The 5pπ level of FB¹³⁺ at R = 5 bohr

An electron in ℝ³ has H = −½Δ − 9/r_A − 5/r_B in atomic units, with A and B fixed 5 apart. In ξ = (r_A+r_B)/5 and η = (r_B−r_A)/5, 5pπ has axial angular momentum m = 1, 3 nodes in ξ and no node in η. We enclose the 5pπ eigenvalue E.

Bounds are rounded outwards (lower ones down, upper ones up). Gaps and percentages come from the printed numbers, unless stated otherwise.

At R = 0 the level is the 5p state of charge 14, at −98/25. At large R, 5pπ becomes A's n = 5 parabolic state with n₁ = 3, n₂ = 0, at −81/50.

With E = −(2/25)p², 2r_Ar_B(H−E) splits into
X = −∂(ξ²−1)∂ + 1/(ξ²−1) + p²(ξ²−1) − 70ξ on ξ > 1 and Y = −∂(1−η²)∂ + 1/(1−η²) + p²(1−η²) − 20η on |η| < 1.
Let α be X's fourth eigenvalue, and β Y's lowest. Both grow with p, and they cancel at the p of 5pπ. So any p and λ with α ≥ λ ≥ −β prove E ≥ −(2/25)p², and the reverse inequalities prove the reverse.

For a lower bound take p = 5.4 and λ = −2, and put ν = 70/2p = 175/27 and x = 10.8(ξ−1). Expand in Laguerre functions, f = √x e^(−x/2) Σ cₖLₖ⁽¹⁾(x), whose squared norms go as the binomials C(k+1,1). X is the diagonal 21.6(k+1) − ν(ν−1) − 70, plus D†D with D = x d/dx + x/2 − 148/27, minus 5.4/(x+21.6). D†D is a sum of squares that link neighbouring k. The last term is −1/4 plus more squares, since f²x/(x+21.6) is the minimum of (f−d)² + xd²/21.6 over a second series d with coefficients dₖ. Dropping the squares that reach k ≥ 5 can only lower X + 2. It leaves a diagonal tail ≥ 25.8 and this form, exact in the proof and rounded here:
−82.18c₀² − 121.2c₁² − 116.9c₂² − 69.51c₃² + 21.11c₄² + (4.981c₀ + 2c₁)² + 2(3.981c₁ + 3c₂)² + 3(2.981c₂ + 4c₃)² + 4(1.981c₃ + 5c₄)² + 0.25(c₀ − d₀)² + 0.5(c₁ − d₁)² + 0.75(c₂ − d₂)² + (c₃ − d₃)² + 1.25(c₄ − d₄)² + 0.02315(d₀ − d₁)² + 0.06944(d₁ − d₂)² + 0.1389(d₂ − d₃)² + 0.2315(d₃ − d₄)².
Gaussian elimination, here and below on the exact form, gives the pivots 0.273 (d₀), −57.3 (c₀), 0.591 (d₁), −83.7 (c₁), 0.950 (d₂), −65.3 (c₂), 1.35 (d₃), 14.0 (c₃), 1.44 (d₄), 9.46 (c₄). Each negative one counts an eigenvalue under λ, and with 3 negative pivots, α ≥ −2.

On series Σ (2l+1)uₗPₗ⁽¹⁾(η) of associated Legendre functions, Y − 2 has the form Σ C(l+1,2)[(2l+1)(l²+l−22)uₗ² + 20(l+2)(uₗ−uₗ₊₁)² + 29.16(l+2)(l+3)(uₗ−uₗ₊₂)²/(2l+3)]. Dropping the squares that reach l ≥ 7 leaves a tail ≥ 34 and this symmetric 6×6 band matrix:
l | diagonal | to l+1 | to l+2 | pivot
1 | 69.98 | −60 | −69.98 | 70.0
2 | 309.9 | −240 | −249.9 | 259
3 | 1073 | −600 | −583.2 | 655
4 | 2983 | −1200 | −1113 | 1532
5 | 5203 | −2100 | – | 2093
6 | 8673 | – | – | 1851
With no negative pivot, β ≥ 2 and E ≥ −(2/25)(5.4)² ≥ −2.333.

For an upper bound keep every square, but set the coefficients with k ≥ 5 or l ≥ 7 to zero, which can only raise α and β. At p = 5.32, λ = −3.5 and ν = 125/19, X + 3.5 gives
−82.17c₀² − 121.8c₁² − 118.8c₂² − 73.33c₃² + 14.73c₄² + (5.079c₀ + 2c₁)² + 2(4.079c₁ + 3c₂)² + 3(3.079c₂ + 4c₃)² + 4(2.079c₃ + 5c₄)² + 5(1.079c₄)² + 0.25(c₀ − d₀)² + 0.5(c₁ − d₁)² + 0.75(c₂ − d₂)² + (c₃ − d₃)² + 1.25(c₄ − d₄)² + 0.02350(d₀ − d₁)² + 0.07049(d₁ − d₂)² + 0.1410(d₂ − d₃)² + 0.2350(d₃ − d₄)² + 0.3524d₄²,
with pivots 0.273 (d₀), −56.4 (c₀), 0.592 (d₁), −82.6 (c₁), 0.953 (d₂), −65.0 (c₂), 1.36 (d₃), 13.1 (c₃), 1.79 (d₄), −10.3 (c₄), so α < −3.5. Y − 3.5 gives Σ C(l+1,2)[(2l+1)(l²+l−23.5)uₗ² + 20(l+2)(uₗ−uₗ₊₁)² + 28.3024(l+2)(l+3)(uₗ−uₗ₊₂)²/(2l+3)], which is about −306 at (u₁, u₂, u₃, u₄, u₅, u₆) = (23, 16, 9, 4, 2, 1). So β < 3.5 and E < −2.264.

Keeping N Laguerre and L Legendre terms, and tuning p, gives these bounds on E. The spreads are the distances between the two bounds on α, and on β, at the true p.
N | L | α spread | β spread | lower | upper | gap/(−E) | time
0 | 0 | – | – | −3.74 | none | – | 6 ms
5 | 2 | 0.1 | 29 | −2.97 | −1.99 | 43% | 8 ms
5 | 4 | 0.1 | 10 | −2.59 | −2.23 | 16% | 8 ms
5 | 6 | 0.1 | 1 | −2.317 | −2.280 | 1.6% | 8 ms
5 | 8 | 0.1 | 0.02 | −2.2879 | −2.2836 | 0.19% | 9 ms
6 | 10 | 3×10⁻⁶ | 0.0002 | −2.2855741 | −2.2855676 | 0.00028% | 8 ms
6 | 12 | 3×10⁻⁶ | 9×10⁻⁷ | −2.28556811 | −2.28556800 | 4.8×10⁻⁶% | 10 ms
The first row, with no squares, solves 16p + 35/p − 1225/p² = 88.25. With long cuts but one whole group of squares omitted, the bound is −2.79 without D†D (22% too low), −2.69 without p²(1−η²) (18% too low), −2.41 without 20(1−η) (5.4% too low) and −2.2873 without the differences of the dₖ (0.076% too low).

Uncertified, the eigenfunctions of X and Y for 5pπ have ⟨ξ⟩ = 1.726, ⟨ξ²⟩ = 3.354, ⟨η⟩ = 0.820 and ⟨η²⟩ = 0.689. So ⟨1/r_A⟩ = (2/5)(1.726 + 0.820)/(3.354 − 0.689) = 0.382, ⟨1/r_B⟩ = (2/5)(1.726 − 0.820)/(3.354 − 0.689) = 0.136. Their unrounded values give ⟨−½Δ⟩ = 1.83 and, by the virial theorem, dE/dR = 0.090.

Changing B's charge at R = 5, cuts that reach a gap of 0.01% before rounding give:
Z_B | p | N | L | E
0 | 4.5 | 5 | 10 | [−1.6201, −1.6199]
1.25 | 4.7 | 5 | 9 | [−1.7839, −1.7837]
2.5 | 4.9 | 6 | 9 | [−1.9494, −1.9492]
3.75 | 5.1 | 6 | 9 | [−2.1167, −2.1165]
5 | 5.3 | 6 | 9 | [−2.2857, −2.2855]
6.25 | 5.5 | 6 | 9 | [−2.4565, −2.4563]
7.5 | 5.7 | 6 | 9 | [−2.6291, −2.6289]